Ground state of a quantum tree with four Dirichlet ends

The wires are AC, CF, HI, JL, AO, GO, JO of length 1; AB, CD, DE, DG, EH, GJ, HK, LM, LN, EO of length 2. On each, the Hamiltonian is −d²/dx². At an end marked O, ψ = 0. At the vertices A to N, ψ is continuous and its outgoing slopes add up to zero. Bound the lowest level λ₁.

Bounds are rounded outwards (lower ones down, upper ones up), and the tabulated energies are rounded up. Gaps come from the printed bounds.

The total length is 27, and cutting AB, CF, EH, HI, HK, JL, LM or LN would isolate a part from O, so rearrangement onto an interval with one free end gives λ₁ ≥ π²/2916 ≥ 0.00338.

The torsion function w solves −w″ = 1. Its vertex values, named after the vertices, obey Σ(own − neighbour's)/ℓ = Σℓ/2, summed over a vertex's wires, of lengths ℓ:

5A − B − 2C = 4
−A + B = 2
−2A + 5C − D − 2F = 4
−C + 3D − E − G = 6
−D + 3E − H = 6
−2C + 2F = 1
−D + 4G − J = 5
−E + 4H − 2I − K = 5
−2H + 2I = 1
−G + 5J − 2L = 4
−H + K = 2
−2J + 4L − M − N = 5
−L + M = 2
−L + N = 2

So (A, B, C, D, E, F, G, H, I, J, K, L, M, N) = (481, 633, 734, 860, 962, 772, 428, 1570, 1608, 472, 1722, 814, 966, 966)/76.

wire | ℓ | w, with x from the first end | maximum | ∫w | ∫w²
AB | 2 | 481/76 + 2x − x²/2 | 8.329 at B | 15.32 | 118.1
AC | 1 | 481/76 + 291x/76 − x²/2 | 367/38 at C | 8.08 | 66.2
CD | 2 | 367/38 + 139x/76 − x²/2 | 11.33 at x = 139/76 | 21.64 | 234.7
CF | 1 | 367/38 + x − x²/2 | 193/19 at F | 9.99 | 99.8
DE | 2 | 215/19 + 127x/76 − x²/2 | 12.71 at x = 127/76 | 24.64 | 303.9
DG | 2 | 215/19 − 35x/19 − x²/2 | 215/19 at D | 17.61 | 160.6
EH | 2 | 481/38 + 5x − x²/2 | 785/38 at H | 33.98 | 588.1
GJ | 2 | 107/19 + 49x/38 − x²/2 | 6.463 at x = 49/38 | 12.51 | 78.3
HI | 1 | 785/38 + x − x²/2 | 402/19 at I | 20.99 | 440.7
HK | 2 | 785/38 + 2x − x²/2 | 861/38 at K | 43.98 | 967.9
JL | 1 | 118/19 + 5x − x²/2 | 407/38 at L | 8.54 | 74.7
LM | 2 | 407/38 + 2x − x²/2 | 483/38 at M | 24.09 | 290.8
LN | 2 | 407/38 + 2x − x²/2 | 483/38 at N | 24.09 | 290.8
AO | 1 | 481/76 − 443x/76 − x²/2 | 6.329 at A | 3.25 | 13.9
EO | 2 | 481/38 − 405x/76 − x²/2 | 481/38 at E | 13.32 | 115.5
GO | 1 | 107/19 − 195x/38 − x²/2 | 107/19 at G | 2.90 | 11.0
JO | 1 | 118/19 − 217x/38 − x²/2 | 118/19 at J | 3.19 | 13.4

For a positive function, the least value of −w″/w is a lower bound (Barta), so λ₁ ≥ 1/max w ≥ 0.04413. As a trial state, w gives λ₁ ≤ ∫w/∫w² ≈ 288.1/3868, at most 0.07449.

Grounding one more vertex (ψ = 0 there) gives a lowest level of at most λ₂. The new torsion function peaks at 21.54 for A, 289/13 for B, 1004/49 for C, 17 for D, 12.19 for E, 21.37 for F, 85/4 for G, 12.38 for H, 12.45 for I, 311/14 for J, 12.49 for K, 67/3 for L, 22.48 for M and 22.48 for N. With E grounded it has A = 481/98, B = 677/98, C = 334/49, D = 276/49, F = 717/98, G = 200/49, H = 8, I = 17/2, J = 279/49, K = 10, L = 999/98, M = 1195/98, N = 1195/98 and peaks at M and at N, so Barta gives λ₂ ≥ 0.0820.

With more digits, the energy of w is 288.132/3868.48 ≈ 0.074482, and its variance is 27/3868.48 − 0.074482² ≈ 0.0014319. Temple's bound is 0.074482 − 0.0014319/(0.082 − 0.074482), which leaves nothing. Each further step solves −v″ = w and replaces w by v. The table gives its energy and variance, and Temple's bound both with λ₂ ≥ 0.082 and with λ₂ ≥ 0.104, which an exact count of levels proves.

step | upper | variance | lower, with 0.082 | with 0.104 | smaller gap/upper | time so far
1 | 0.074482 | 0.0014319 | no bound | 0.02597 | 65% | 1 ms
2 | 0.066056 | 0.0001851 | 0.05444 | 0.06117 | 7.4% | 3 ms
3 | 0.063746 | 5.22×10⁻⁵ | 0.06088 | 0.06244 | 2.0% | 5 ms
4 | 0.063017 | 1.68×10⁻⁵ | 0.06213 | 0.06260 | 0.66% | 8 ms

With the bound on λ₂ at 1.65 times the last energy, this converges slowly. On a wire of length ℓ, a solution of energy k² is fixed by its end values, which allows an exact count. The number of levels below k² is Σ⌊kℓ/π⌋ plus the number of negative Gaussian pivots of the vertex matrix with diagonal Σ cot kℓ and off-diagonals −1/sin kℓ.

Here every kℓ is below π, so only the pivots count.

k | pivots, A to N | count
0.2502 | 9.65, 1.38, 7.41, 4.90, 4.60, 1.40, 6.28, 6.55, 1.42, 8.95, 0.0047, 4.87, 0.936, 0.086 | 0
0.2503 | 9.65, 1.38, 7.41, 4.90, 4.60, 1.40, 6.27, 6.55, 1.42, 8.95, 0.0039, 4.68, 0.899, −0.059 | 1

The count alone gives 0.062600 ≤ λ₁ ≤ 0.062651.